Bound states of a network with seven attractive vertices and two leads

The wires are AB, BC, CE, CF, EN, FH, GM, HI, HK, KL, LN of length 1; AD, DG, GJ, KM of length 2. Half-infinite leads start at D and E. A continuous ψ has the energy ∫ψ′² + Σαψ(vertex)², with α = −2 at A, B and K; α = −1 at F, I, L and M; α = 0 at C, D, G, H and J; α = 1 at E and N. Count the levels λ = −κ² below the continuum, and bound them.

Bounds on λ and κ are rounded outwards (lower ones down, upper ones up), and for the supersolution κ coth κℓ is rounded down and κ/sinh κℓ up. Percentages and factors come from the printed bounds, and are rounded up.

For given vertex values, named after the vertices, the least energy is approached with ψ linear on the wires and nearly constant on the leads:

−A²/2 + 3C² + D² + 3E² + F² + 2G² + 3H² + J²/2 + K²/2 + L² + M²/2 + 3N² − 2AB − AD − 2BC − 2CE − 2CF − DG − 2EN − 2FH − GJ − 2GM − 2HI − 2HK − 2KL − KM − 2LN
= (1/2)(J − G)² − (1/2)(A + 2B + D)² + 2(B − C/2 + D/2)² + (D + C/2 − G/2)² + 3(E − C/3 − N/3)² + (F − C − H)² + (5/4)(G + C/5 − 4M/5)² + (L − K − N)² − (3/10)(M − 2C/3 + 5K/3)² + (5/3)(N − C/5 − 3K/5)² + (14/15)(C − 15H/14 − 4K/7)² − (4/7)(K + 11H/4)² + (21/4)(H − 4I/21)² − (4/21)I².

With four negative squares, there are exactly four negative levels.

Cutting every wire at its midpoint lowers all levels, and forcing ψ = 0 at a vertex's neighbours raises the lowest. Either way, each attractive vertex is left at the centre of a star, whose κ solves one equation.

vertex | cut star | pinned star
A | κ[tanh(κ/2) + tanh(κ)] = 2, κ ≤ 1.362 | κ[coth(κ) + coth(2κ)] = 2, κ ≥ 0.742
B | κ[2 tanh(κ/2)] = 2, κ ≤ 1.544 | unbound: Σ1/ℓ = 2 ≥ 2
F, L | κ[2 tanh(κ/2)] = 1, κ ≤ 1.044 | unbound: Σ1/ℓ = 2 ≥ 1
I | κ[tanh(κ/2)] = 1, κ ≤ 1.544 | unbound: Σ1/ℓ = 1 ≥ 1
K | κ[2 tanh(κ/2) + tanh(κ)] = 2, κ ≤ 1.107 | unbound: Σ1/ℓ = 5/2 ≥ 2
M | κ[tanh(κ/2) + tanh(κ)] = 1, κ ≤ 0.888 | unbound: Σ1/ℓ = 3/2 ≥ 1

So −2.39 ≤ λ₁ ≤ −0.550.

For given vertex values, the least energy plus κ²∫ψ² is a quadratic form. Its matrix Q has the diagonal α + κ×(leads) + Σκ coth κℓ and the off-diagonals −κ/sinh κℓ. At κ = 1.27, (κ coth κℓ, κ/sinh κℓ) is (1.487, 0.775) for ℓ = 1; (1.285, 0.202) for ℓ = 2. Rounded down and applied to (21, 20, 4, 2, 1, 2, 1, 1, 2, 1, 1, 1, 1, 1), Q gives

A: 0.772×21 − 0.775×20 − 0.202×2 = 0.308
B: 0.974×20 − 0.775×(21 + 4) = 0.105
C: 4.461×4 − 0.775×(20 + 1 + 2) = 0.019
D: 3.840×2 − 0.202×(21 + 1) = 3.236
E: 5.244×1 − 0.775×(4 + 1) = 1.369
F: 1.974×2 − 0.775×(4 + 1) = 0.073
G: 4.057×1 − 0.202×(2 + 1) − 0.775×1 = 2.676
H: 4.461×1 − 0.775×(2 + 2 + 1) = 0.586
I: 0.487×2 − 0.775×1 = 0.199
J: 1.285×1 − 0.202×1 = 1.083
K: 2.259×1 − 0.775×(1 + 1) − 0.202×1 = 0.507
L: 1.974×1 − 0.775×(1 + 1) = 0.424
M: 1.772×1 − 0.775×1 − 0.202×1 = 0.795
N: 3.974×1 − 0.775×(1 + 1) = 2.424

Such a positive vector with no negative row (a supersolution) makes Q positive semidefinite, so λ₁ ≥ −1.6129. In general Q has one negative pivot for each level below −κ². Take the pivots from A to N.

At κ = 1.261 they are 0.759, 0.166, 0.815, 2.33, 4.11, 0.549, 4.00, 3.34, 0.300, 1.27, 1.95, 1.65, 1.58, 3.27, and at 1.26 the negative one is H's −2.6, so −1.5902 ≤ λ₁ ≤ −1.5876.
At κ = 0.961 they are 0.293, −1.95, 4.25, 3.02, 4.37, 1.40, 3.27, 3.34, 0.068, 0.978, 0.641, 0.424, 0.585, 0.385, and at 0.96 the negative ones are B's −2.0 and N's −0.093, so −0.9236 ≤ λ₂ ≤ −0.9216.
At κ = 0.632 they are −0.129, 7.08, 3.27, 2.12, 3.62, 0.965, 2.54, 2.48, −0.224, 0.682, 1.21, 0.532, 0.198, 0.051, and at 0.631 the negative ones are A's −0.13, I's −0.22 and N's −0.012, so −0.3995 ≤ λ₃ ≤ −0.3981.
At κ = 0.162 they are −0.474, 2.11, 2.56, 1.11, 2.76, 0.533, 1.81, 1.15, −0.854, 0.384, 0.544, −0.806, 0.349, 0.017, and at 0.161 the negative ones are A's −0.47, I's −0.86, L's −0.81 and N's −0.00095, so −0.02625 ≤ λ₄ ≤ −0.02592.

Against those upper bounds, κ² of the deepest cut stars overstates the binding energies by at most 51%, a factor of 2.6, a factor of 4.7 and a factor of 48, and the supersolution, with κ set just above the numerical ground state's, overstates the first by at most 1.6%.

With R the inverse of the zero-energy form's matrix, changing one α by −1/Rᵥᵥ makes that form singular, and a level passes through zero.

vertex | α | Rᵥᵥ | the count becomes
A | −2 | 1/2 | 5 for α < −4
B | −2 | 1/4 | 5 for α < −6
C | 0 | 1/2 | 5 for α < −2
D | 0 | −1/2 | 3 for α ≥ 2
E | 1 | 1/4 | 5 for α < −3
F | −1 | 3/2 | 5 for α < −5/3
G | 0 | −7/2 | 3 for α ≥ 2/7 ≈ 0.286
H | 0 | 0 | 4 for every α
I | −1 | −21/4 | 3 for α ≥ −17/21 ≈ −0.810
J | 0 | −3/2 | 3 for α ≥ 2/3
K | −2 | −7/4 | 3 for α ≥ −10/7 ≈ −1.43
L | −1 | −7/2 | 3 for α ≥ −5/7 ≈ −0.714
M | −1 | −23/4 | 3 for α ≥ −19/23 ≈ −0.826
N | 1 | −1/4 | 3 for α ≥ 5